H₂⁺ at a bond length of 1 in a spheroidal cavity: a lower bound from the local energy, built term by term

An electron moves around two fixed nuclei on the z axis: A, of charge 1, at z = −0.5, and B, of charge 1, at z = 0.5. Its distances are a from A and b from B. A hard wall confines it to a + b ≤ 4. E is the ground-state energy. In atomic units, without the constant Coulomb energy between A and B,
  H = −∇²/2 + V, with V = −1/a − 1/b.
A large variational calculation gives E ≈ −1.24618 (computed). The task is to prove a lower bound without a basis set.

The configurations are |a − b| ≤ 1 ≤ a + b ≤ 4. Let c = (a² + b² − 1)/(2ab), the cosine of the angle between the directions to A and B. The lowest state is unique and has no nodes, so it is a function of a and b that is symmetric in a and b. With Δ = ∇²,
  |∇a|² = 1, |∇b|² = 1, ∇a·∇b = c, Δa = 2/a, Δb = 2/b.

The local energy of φ = exp(−S) is
  W = Hφ/φ = V + ΔS/2 − |∇S|²/2.
For any state ψ of this form, integration by parts gives ⟨ψ|H − W|ψ⟩ = ∫|∇ψ − ψ∇φ/φ|²/2 ≥ 0, so E ≥ inf W (Barta's inequality). Here S must be finite inside the region. It may have cusps, but no kink across a surface, which would add a delta function to W. W is concave in the coefficients of S, so optimizing them is a convex problem with one constraint for each configuration, and only a few constraints are active. Adding a multiple of f to S changes W at the rate Δf/2 − ∇S·∇f. It can raise the best bound by at most its coefficient times the sum of these rates, weighted by the active constraints' Lagrange multipliers. Limits are for ε → 0⁺. Where W diverges, the constraint is that its leading coefficient is not negative, and the rates are those of that coefficient. The rates use the printed coefficients. Multipliers and optimized values are only computed. The multipliers add up to 1, apart from those where W diverges, and negligible ones are left out. “Proved” means that W ≥ the bound, with its denominators cleared, was verified rigorously for all configurations by Bernstein subdivision. Proved bounds are rounded down, and the gaps and their percentages come from the bounds and E as printed.

Start with S = α(a + b) + β ln(4 − a − b), for which
  W = (α − 1)/a + (α − 1)/b − β/(a(4 − a − b)) − β/(b(4 − a − b)) − β/(4 − a − b)² − βc/(4 − a − b)² − (α − β/(4 − a − b))² − c(α − β/(4 − a − b))².
With β = −0.2 and α = 0.94, E ≥ −2 is proved, which leaves a gap of 0.75 to the computed E.
At the optimum, the active constraints are:
  (1) a = 1.9, b = 0.9 (on the axis, on the side of B): multiplier 1
  (2) a = 1 + ε, b = ε (at B): εW → α − β/3 − 1, multiplier 2.8
Constraint (1) lies on a = 1 + b, where
  W = (α − 1)/b + (α − 1)/(1 + b) − β/((1 + b)(3 − 2b)) − β/(b(3 − 2b)) − 2β/(3 − 2b)² − (2α − 2β/(3 − 2b))²/2.

Each new term comes from a scan of simple ones, with constants sized from the variational wave function. Every candidate in turn is added, with all the coefficients roughly optimized, and one is picked by how much of the gap it closes, with a penalty for a long Δf. The other candidates shown are sampled afterwards, favouring those that gain, but leaving out any that beat it or nearly tie. Pairs of the candidates shown are tried too, though some may be skipped. A pair is kept only if it looks clearly better than those tried that include the term picked and have no tiny coefficient. The search also tries dropping a term that it added earlier, or changing any constant in it. These tries are reported only when they are adopted.

Round 1. About 40 candidates are tried for a term γf, including these:
  f = ab/(a + b), Δf = −2(ab − a⁴ − a³b − ab³ − b⁴)/(ab(a + b)³).
  f = a/(3 + a) + b/(3 + b), Δf = 2/(a(3 + a)) − 4/(3 + a)² + 2a/(3 + a)³ + 2/(b(3 + b)) − 4/(3 + b)² + 2b/(3 + b)³.
  f = (a + b)², Δf = 12 + 4a/b + 4b/a + 4c.
  f = (a − b)², Δf = 12 − 4a/b − 4b/a − 4c.
With all the coefficients optimized again:
  f | rates at (1), (2) | weighted sum | best γ | bound
  ab/(a + b) | −0.73, 1 | 2.1 | 0.57 | −1.44
  a/(3 + a) + b/(3 + b) | −0.50, 0.33 | 0.42 | 3.6 | −1.61
  (a + b)² | −12, 2 | −6.4 | −0.037 | −1.87
  (a − b)² | −1.2, −2 | −6.8 | −0.11 | −1.29
Keep (a − b)², so that S = α(a + b) + β ln(4 − a − b) + γ(a − b)².
With γ = −0.11, β = −0.7 and α = 0.562, E ≥ −1.292 is proved, which leaves a gap of 0.046.
At the optimum, the active constraints are:
  (1) a = 0.92, b = 0.31 (on the side of B): multiplier 0.51
  (2) a = 1.75, b = 1.15 (on the side of B): multiplier 0.49

Round 2. About 40 candidates are tried for a term δf, including these:
  f = ln(1 + (a − b)²), Δf = 4(a − b)/(a(1 + (a − b)²)) − 4(a − b)/(b(1 + (a − b)²)) + 4(1 − c)/(1 + (a − b)²) + 8(a − b)²(c − 1)/(1 + (a − b)²)².
  f = a/(3 + a) + b/(3 + b).
  f = ln(6 − a − b), Δf = −2/(a(6 − a − b)) − 2/(b(6 − a − b)) − 2(1 + c)/(6 − a − b)².
  f = a²/(3 + a) + b²/(3 + b), Δf = 6/(3 + a) − 6a/(3 + a)² + 2a²/(3 + a)³ + 6/(3 + b) − 6b/(3 + b)² + 2b²/(3 + b)³.
  f = ab/(1 + ab), Δf = −(1 − 3a² − ab − 3b² + a³b + ab³)/(ab(1 + ab)³).
  f = ln(3 + a) + ln(3 + b), Δf = 2/(a(3 + a)) − 1/(3 + a)² + 2/(b(3 + b)) − 1/(3 + b)².
  f = ln(a² + b²), Δf = 4(1 + a² + b²)/(a² + b²)².
With all the coefficients optimized again:
  f | rates at (1), (2) | weighted sum | best δ | bound
  ln(1 + (a − b)²) | −0.90, −0.12 | −0.52 | −0.0080 | −1.287
  a/(3 + a) + b/(3 + b) | 0.61, −0.52 | 0.056 | 0.34 | −1.282
  ln(6 − a − b) | −0.64, 0.77 | 0.051 | 0.83 | −1.261
  a²/(3 + a) + b²/(3 + b) | 1.0, −1.4 | −0.18 | −0.11 | −1.282
  ab/(1 + ab) | 0.92, −0.66 | 0.15 | 0.097 | −1.284
  ln(3 + a) + ln(3 + b) | 0.76, −0.72 | 0.035 | 0.65 | −1.279
  ln(a² + b²) | 2.7, −2.4 | 0.20 | 0.0084 | −1.289
Keep ln(6 − a − b), so that S = α(a + b) + β ln(4 − a − b) + γ(a − b)² + δ ln(6 − a − b).
With δ = 0.83, γ = −0.107, β = −1 and α = 0.641, E ≥ −1.2616 is proved, which leaves a gap of 0.015.
At the optimum, the active constraints are:
  (1) a = 1.06, b = 0.45 (on the side of B): multiplier 0.84
  (2) a = 1.88, b = 1.28 (on the side of B): multiplier 0.16
  (3) a = 2 − ε, b = 2 − ε (at the wall, in the midplane): ε²W → −15β²/32 − 15β/32, multiplier 0.093

Round 3. About 35 candidates are tried for a term ηf, including these:
  f = ln(1 + (a − b)²).
  f = (a − b)²/(1 + (a − b)²), Δf = 2(1 + 2a − 2b − a² + 2ab − b²)(1 − 2a + 2b − a² + 2ab − b²)/(ab(1 + a² − 2ab + b²)³).
  f = a/(1 + a) + b/(1 + b), Δf = 2/(a(1 + a)) − 4/(1 + a)² + 2a/(1 + a)³ + 2/(b(1 + b)) − 4/(1 + b)² + 2b/(1 + b)³.
  f = a²/(1 + a) + b²/(1 + b), Δf = 6/(1 + a) − 6a/(1 + a)² + 2a²/(1 + a)³ + 6/(1 + b) − 6b/(1 + b)² + 2b²/(1 + b)³.
  f = 1/(a² + b²), Δf = −4(2 − a² − b²)/(a² + b²)³.
  f = 1/(a + b), Δf = −2/(ab(a + b)³).
  f = ab/(3 + ab), Δf = −3(3 − 9a² − ab − 9b² + a³b + ab³)/(ab(3 + ab)³).
With all the coefficients optimized again:
  f | rates at (1), (2), (3) | weighted sum | best η | bound
  ln(1 + (a − b)²) | −0.55, −0.098, 0 | −0.48 | −0.0079 | −1.2583
  (a − b)²/(1 + (a − b)²) | −0.78, −0.15, 0 | −0.68 | −0.0047 | −1.2587
  a/(1 + a) + b/(1 + b) | −0.0024, −0.81, 0 | −0.13 | −0.048 | −1.2564
  a²/(1 + a) + b²/(1 + b) | 0.87, −3.6, 0 | 0.15 | 0.048 | −1.2564
  1/(a² + b²) | 1.3, 0.72, 0 | 1.2 | 0.0031 | −1.2576
  1/(a + b) | 0.40, 0.56, 0 | 0.43 | 0.020 | −1.2539
  ab/(3 + ab) | 0.21, −0.80, 0 | 0.048 | 0.12 | −1.2579
Keep 1/(a + b), so that S = α(a + b) + β ln(4 − a − b) + γ(a − b)² + δ ln(6 − a − b) + η/(a + b).
With η = 0.02, δ = 0.91, γ = −0.106, β = −0.999 and α = 0.6651, E ≥ −1.2541 is proved, which leaves a gap of 0.0079.
At the optimum, the active constraints are:
  (1) a = 1.07, b = 0.46 (on the side of B): multiplier 0.64
  (2) a = 1.73, b = 1.13 (on the side of B): multiplier 0.29
  (3) a = 0.8, b = 0.2 (between A and B, on the side of B): multiplier 0.07
  (4) a = 2 − ε, b = 2 − ε (at the wall, in the midplane): ε²W → −15β²/32 − 15β/32, multiplier 0.19
Constraint (3) lies on a = 0.5 + 0.5ℓ, b = 0.5 − 0.5ℓ for some ℓ, where
  W = 4γ − 8γ²ℓ² + 2(15α − 5β − 3δ − 15η − 15)/(15(1 + ℓ)) + 4γℓ/(1 + ℓ) + 2(15α − 5β − 3δ − 15η − 15)/(15(1 − ℓ)) − 4γℓ/(1 − ℓ).

Round 4. About 30 candidates are tried for a term ζf, including these:
  f = a²/(3 + a²) + b²/(3 + b²), Δf = 6/(3 + a²) − 14a²/(3 + a²)² + 8a⁴/(3 + a²)³ + 6/(3 + b²) − 14b²/(3 + b²)² + 8b⁴/(3 + b²)³.
  f = a²/(1 + a²) + b²/(1 + b²), Δf = 6/(1 + a²) − 14a²/(1 + a²)² + 8a⁴/(1 + a²)³ + 6/(1 + b²) − 14b²/(1 + b²)² + 8b⁴/(1 + b²)³.
  f = ln(1 + (a − b)²).
  f = ab/(0.3 + ab), Δf = −30(3 − 9a² − 10ab − 9b² + 10a³b + 10ab³)/(ab(3 + 10ab)³).
  f = ln(0.1 + (a − b)²), Δf = 4(a − b)/(a(0.1 + (a − b)²)) − 4(a − b)/(b(0.1 + (a − b)²)) + 4(1 − c)/(0.1 + (a − b)²) + 8(a − b)²(c − 1)/(0.1 + (a − b)²)².
  f = (a − b)²/(1 + (a − b)²).
With all the coefficients optimized again:
  f | rates at (1), (2), (3), (4) | weighted sum | best ζ | bound
  a²/(3 + a²) + b²/(3 + b²) | 0.387, −1.14, 1.54, 0 | 0.025 | 0.0098 | −1.2538
  a²/(1 + a²) + b²/(1 + b²) | 0.47, −1.4, 3.2, 0 | 0.12 | 0.0078 | −1.2534
  ln(1 + (a − b)²) | −0.53, −0.12, −1.5, 0 | −0.48 | −0.0077 | −1.2508
  ab/(0.3 + ab) | −0.42, −0.41, 3.3, 0 | −0.16 | −0.0038 | −1.2534
  ln(0.1 + (a − b)²) | −4.3, −1.1, −13, 0 | −4.0 | −0.00034 | −1.2527
  (a − b)²/(1 + (a − b)²) | −0.75, −0.18, −2.2, 0 | −0.69 | −0.0047 | −1.2513
Keep ln(1 + (a − b)²), so that S = α(a + b) + β ln(4 − a − b) + γ(a − b)² + δ ln(6 − a − b) + η/(a + b) + ζ ln(1 + (a − b)²).
With ζ = −0.008, η = 0.02, δ = 0.904, γ = −0.0997, β = −1 and α = 0.6624, E ≥ −1.2511 is proved, which leaves a gap of 0.0049.

So far, S = 0.6624(a + b) − ln(4 − a − b) − 0.0997(a − b)² + 0.904 ln(6 − a − b) + 0.02/(a + b) − 0.008 ln(1 + (a − b)²)
gives E ≥ −1.2511. The gap is 0.65% of the first one. Optimized, all the terms give −1.2508, and leaving out one that was added earlier would give:
  without (a − b)²: −1.349
  without ln(6 − a − b): −1.286
  without 1/(a + b): −1.2583

The search went further. Those steps are left out, as each gained little or was not proved, but they did lead to a better bound. The best one proved is E ≥ −1.2503, which leaves a gap of 0.0041, and comes from
  S = 0.662(a + b) − ln(4 − a − b) − 0.1017(a − b)² + 0.903 ln(6 − a − b) + 0.02/(a + b) − 0.0055 ln(1 + (a − b)²) + 0.0006(a − b)⁶.